Anisotropic chiral Rabi model: fourth level of a sector

A doublet (σz = ±1, σ₊ = σ₋† = |↑⟩⟨↓|) couples to untruncated oscillators a and b. In units of a's quantum,
H = a†a + 0.5b†b + 0.1σz + 0.8(aσ₊ + a†σ₋) + (b†σ₊ + bσ₋).
Enclose the fourth-lowest eigenvalue E among the states that H connects to |0,1,↓⟩ (no quanta in a, one in b).

Bounds are rounded outwards (lower ones down, upper ones up). Gaps come from the printed numbers.

aσ₊ annihilates |0,1,↓⟩, and b†σ₊ and a†σ₋ alternately generate |0,1,↓⟩, |0,2,↑⟩, |1,2,↓⟩, |1,3,↑⟩, |2,3,↓⟩, …. In this chain d(n) = ⟨n|H|n⟩ and β(n) = ⟨n−1|H|n⟩², counting sites from 0.
|j,j+1,↓⟩: d(2j) = j + 0.5(j+1) − 0.1 = 1.5j + 0.4, β(2j) = 0.64j.
|j,j+2,↑⟩: d(2j+1) = j + 0.5(j+2) + 0.1 = 1.5j + 1.1, β(2j+1) = j+2.
Thus d = 0.4, 1.1, 1.9, 2.6, 3.4, 4.1, 4.9, 5.6, … and β = 0, 2, 0.64, 3, 1.28, 4, 1.92, 5, ….

For any weight q > 0, a link can lower the energy by at most qψ(n)² + (β/q)ψ(n−1)², by a completed square. So H ≥ diag R, with R(n) = d(n) − q(n) − β(n+1)/q(n+1) and q(0) = 0. For the tail, q(2j) = 0.625j and q(2j+1) = 0.625(j+2) give
R(2j) = 1.5j + 0.4 − 0.625j − 1.6 = 0.875j − 1.2,
R(2j+1) = 1.5j + 1.1 − 0.625(j+2) − 1.024 = 0.875j − 1.174.
Beyond site 11, R(n) ≥ R(12) = 4.05 ≥ x = 2.219, so there the pivots of H − x, eliminated inwards by p(n) = d(n) − x − β(n+1)/p(n+1), are at least q(n). From q(12) = 3.75, rounding down:
p(11): 6.381 − 3.84/3.75 → 5.357
p(10): 5.681 − 7/5.357 → 4.374
p(9): 4.881 − 3.2/4.374 → 4.149
p(8): 4.181 − 6/4.149 → 2.734
p(7): 3.381 − 2.56/2.734 → 2.444
p(6): 2.681 − 5/2.444 → 0.635
p(5): 1.881 − 1.92/0.635 → −1.143
p(4): 1.181 + 4/1.143 → 4.68
p(3): 0.381 − 1.28/4.68 → 0.107
p(2): −0.319 − 3/0.107 → −28.357
p(1): −1.119 + 0.64/28.357 → −1.097
p(0): −1.819 + 2/1.097 → 0.004
With three negative pivots, Sylvester's law of inertia allows at most three levels below x, so E ≥ 2.219.

Cutting the chain after site 11 can only raise each level (Ritz). At x = 2.222, rounding up:
p(11): 6.378 → 6.378
p(10): 5.678 − 7/6.378 → 4.581
p(9): 4.878 − 3.2/4.581 → 4.18
p(8): 4.178 − 6/4.18 → 2.743
p(7): 3.378 − 2.56/2.743 → 2.445
p(6): 2.678 − 5/2.445 → 0.634
p(5): 1.878 − 1.92/0.634 → −1.15
p(4): 1.178 + 4/1.15 → 4.657
p(3): 0.378 − 1.28/4.657 → 0.104
p(2): −0.322 − 3/0.104 → −29.168
p(1): −1.122 + 0.64/29.168 → −1.1
p(0): −1.822 + 2/1.1 → −0.003
Four are negative, so E < 2.222.

Likewise, with more digits and enough sites to converge, for levels 1 to 5:
level | uncoupled | lower | upper
1 | 0.4 | −0.8544 | −0.8543
2 | 1.1 | 0.2251 | 0.2252
3 | 1.9 | 1.3487 | 1.3488
4 | 2.6 | 2.2206 | 2.2207
5 | 3.4 | 2.6414 | 2.6415
Levels 4 and 5 stay at least 0.420 apart.

Levels 3 to 5 have the mean spacing D ≈ 0.646. Each row is a separate certificate, whose pivots keep more digits than the worked ones.
last site kept | lower (pivots) | upper (chain cut there) | gap/D | time
3 | 0.55 (tail) | 4.13 | 5.5 | 4 ms
5 | 1.42 (tail) | 2.36 | 1.5 | 4 ms
7 | 2.214 | 2.258 | 0.068 | 3 ms
9 | 2.2178 | 2.2249 | 0.011 | 3 ms
12 | 2.220592 | 2.220634 | 6.5e-5 | 4 ms
15 | 2.220608176 | 2.220608214 | 5.9e-8 | 4 ms
(tail): set by the least R further out.

The uncertified eigenvector's largest weights are 44.2% on |0,2,↑⟩, 26.7% on |0,1,↓⟩ and 9.2% on |1,3,↑⟩, with ⟨a†a⟩ ≈ 0.699, ⟨b†b⟩ ≈ 2.32 and ⟨σz⟩ ≈ 0.250.